Sums of squares for the XXZ chain with three-spin hopping

Each site n ∈ ℤ has a spin ½, with Pauli matrices Xₙ, Yₙ, Zₙ, and

H = Σₙ [XₙXₙ₊₁ + YₙYₙ₊₁ + 0.5 (XₙZₙ₊₁Xₙ₊₂ + YₙZₙ₊₁Yₙ₊₂) − ZₙZₙ₊₁].

Bound the ground-state energy per site, e, by writing H as a constant plus squares.

Bounds are rounded outwards (lower ones down, upper ones up), but values after ≈ are rounded to the nearest. Gaps come from the printed numbers.

Term by term, e ≥ −4. Anticommuting terms do better: (0.5X₁Z₂X₃ + X₂X₃ + Y₃Y₄ + 0.5Y₃Z₄Y₅)² = 2.5, which leaves −Z₁Z₂, so e ≥ −1 − √2.5 ≥ −2.582.

A square A†A has a nonnegative mean, and a Pauli string's lies in [−1, 1]. Write ≃ for equality once summed over translates.
A = 9 + 6Y₂Y₃ − 6Z₂Z₃ + 2X₃X₄ + 3Y₁Z₂Y₃ + 3X₃Z₄X₅ has A†A = 175 + 72X₂X₃ + 108Y₂Y₃ − 108Z₂Z₃ + 36X₃X₄ + 54Y₁Z₂Y₃ + 54X₃Z₄X₅ ≃ 175 + 108X₁X₂ + 108Y₁Y₂ − 108Z₁Z₂ + 54X₁Z₂X₃ + 54Y₁Z₂Y₃.
The summand of H is then ≃ (1/108) A†A − 175/108, so e ≥ −175/108 ≈ −1.6204.

A better choice:
B = 6 + 2Z₁Z₂ + 6X₂X₃ + 6Y₂Y₃ − 7Z₂Z₃ has B†B = 161 + 24Z₁Z₂ + 156X₂X₃ + 156Y₂Y₃ − 156Z₂Z₃ − 28Z₁Z₃ ≃ 161 + 156X₁X₂ + 156Y₁Y₂ − 132Z₁Z₂ − 28Z₁Z₃.
C = 10 + 4X₂X₃ − 3Z₂Z₃ + 4Y₃Y₄ − 3Z₃Z₄ + 5X₁Z₂X₃ + 5Y₃Z₄Y₅ has C†C = 200 + 80X₂X₃ + 24Y₂Y₃ − 60Z₂Z₃ + 24X₃X₄ + 80Y₃Y₄ − 60Z₃Z₄ + 18Z₂Z₄ + 100X₁Z₂X₃ + 100Y₃Z₄Y₅ ≃ 200 + 104X₁X₂ + 104Y₁Y₂ − 120Z₁Z₂ + 18Z₁Z₃ + 100X₁Z₂X₃ + 100Y₁Z₂Y₃.
The summand of H is then ≃ 0.00308 B†B + 0.005 C†C − 1.49588 − 0.00048 X₁X₂ − 0.00048 Y₁Y₂ + 0.00656 Z₁Z₂ − 0.00376 Z₁Z₃, so e ≥ −1.49588 − 0.00048 − 0.00048 − 0.00656 − 0.00376 = −1.50716.

Matrix-product states of bond dimension χ give e ≤ −1.275 (χ = 2), −1.285 (χ = 4) and −1.287 (χ = 8 to 32). From its unrounded means, the best has ⟨B†B⟩ = 6.3 and ⟨C†C⟩ = 37.7. With their weights these contribute 0.019 + 0.189 = 0.208 to its excess of about 0.220 over −1.50716, and the leftover strings the rest. The best product state found has −1.1925, which puts the correlation energy at about 0.0945. Gaps to −1.287 below are fractions of that.

A semidefinite program finds the best squares built from all strings, of limited length, in a window of sites, with leftover terms of H bounded by their size:

most factors | most sites spanned | window | strings | e ≥ | gap | time
1 | 1 | 4 | 13 | −4 | 29× | 0.01 s
1 | 1 | 12 | 37 | −4 | 29× | 0.02 s
2 | 2 | 4 | 40 | −1.50001 | 225% | 0.02 s
2 | 2 | 10 | 112 | −1.377 | 95% | 0.1 s
2 | 3 | 6 | 100 | −1.360 | 77% | 0.1 s
3 | 3 | 4 | 112 | −1.50001 | 225% | 0.06 s
3 | 3 | 6 | 208 | −1.341 | 57% | 0.7 s
2 | 3 | 10 | 184 | −1.332 | 48% | 0.4 s
3 | 3 | 8 | 304 | −1.329 | 44% | 4 s
3 | 4 | 6 | 397 | −1.341 | 57% | 3 s

So −1.329 ≤ e ≤ −1.287. The lower bound comes from the row (3, 3, 8), by a separate certificate that is not printed. The row (2, 3, 10) falls from −1.332 to −1.354 when the squares may not use XₙXₙ₊₁ anywhere, −1.354 without YₙYₙ₊₁, −1.349 without YₙXₙ₊₁, −1.349 without XₙYₙ₊₁, −1.346 without the identity, −1.345 without Zₙ, −1.343 without ZₙZₙ₊₁ and −1.341 without YₙXₙ₊₂. Other strings, which it uses no more than these, were not tested.

uncertified mean | best row's optimum | trial state
XₙXₙ₊₁ | −0.453 | −0.427
YₙYₙ₊₁ | −0.453 | −0.414
XₙZₙ₊₁Xₙ₊₂ | −0.345 | −0.313
YₙZₙ₊₁Yₙ₊₂ | −0.345 | −0.302
ZₙZₙ₊₁ | 0.077 | 0.139
ZₙZₙ₊₂ | 0.130 | 0.185